The lowest S° level of three bosons on a centre of charge 15, from its neighbours in Z

Three identical spinless bosons of unit mass and charge −1 move around a fixed charge Z = 15. In the continuum and in atomic units, H = Σᵢ(pᵢ²/2 − 15/rᵢ) + Σᵢ<ⱼ 1/rᵢⱼ. The sector S° has L = 0 and odd parity, with multiplets at E₁ ≤ E₂ ≤ …. Separate calculations give lower bounds on E₁ for two other values of the attracting charge Z, and for each a trial state with kinetic energy at most T, ⟨Σ1/rᵢ⟩ at least A and repulsion at most B:
Z | E₁ ≥ | T | A | B
10 | −19.53250 | 19.53248 | 4.06443 | 1.57945
18 | −65.60391 | 65.60384 | 7.45338 | 2.95325
What do these prove about E₁ at Z = 15, with no new integrals?

Bounds are rounded outwards (lower ones down, upper ones up), with square roots rounded up and E₁/Z² down. Gaps come from the printed bounds.

E₁ is a minimum over states, so each row gives an upper bound T − 15A + B. Shrinking all lengths by s makes that s²T − s(15A − B), whose least value is −(15A − B)²/(4T).
From Z = 10: 15A − B = 59.38700, so E₁ ≤ −39.85452 as it stands, and E₁ ≤ −45.14039 at s ≈ 1.5202.
From Z = 18: 15A − B = 108.84745, so E₁ ≤ −43.24361 as it stands, and E₁ ≤ −45.14890 at s ≈ 0.8296.

Without repulsion the sector begins with 2p3p4p and 2p3d4d at −47.65625, so E₁ ≥ −(61/288)Z² ≥ −47.65625. Gaps below are measured from −45.14890, relative to the 2.50735 between these two.

1. In lengths 1/Z, H/Z² has a unit attracting charge and a positive repulsion of strength 1/Z. So E₁/Z² can only rise as Z falls, and E₁ ≥ (5/6)² × (−65.60391) ≥ −45.55828, a gap of 16%.
2. A minimum of linear functions of Z is concave, and lies above its chords. As 15 = (3/8)·10 + (5/8)·18, E₁ ≥ (3/8)(−19.53250) + (5/8)(−65.60391) ≥ −48.32714, a gap of 127%. Even −(61/288)Z² alone would lose (61/288) × 5 × 3 = 3.18 to this chord, against the 3.18 lost here.
3. Likewise E₁/Z² is concave in 1/Z. As 1/15 = (1/4)/10 + (3/4)/18, E₁ ≥ 225[(1/4)(−0.19532500) + (3/4)(−0.20248121)] ≥ −45.15574, a gap of 0.27%.
4. By the dilation above, √(−E₁) is a maximum of the linear functions (ZA − B)/(2√T), so it's convex in Z. Then √(−E₁) ≤ (3/8) × 4.4195589 + (5/8) × 8.0996241, and E₁ ≥ −45.15302, a gap of 0.16%.
5. Its slope never exceeds the limit √(61/288), so Z = 10 alone gives √(−E₁) ≤ 4.4195589 + 5 × 0.4602234, and E₁ ≥ −45.16749, a gap of 0.74%.

Thus −45.15302 ≤ E₁ ≤ −45.14890, by step 4. Uncertified, an interpolation of separate variational energies at Z = 4, 6, 10 and 18 gives E₁ ≈ −45.14995, and step 4 with those energies as inputs gives −45.15297. So of the gap of 0.00412, about 0.00105 is in the borrowed trial state, 0.00302 in the chord and 0.00005 in the given lower bounds.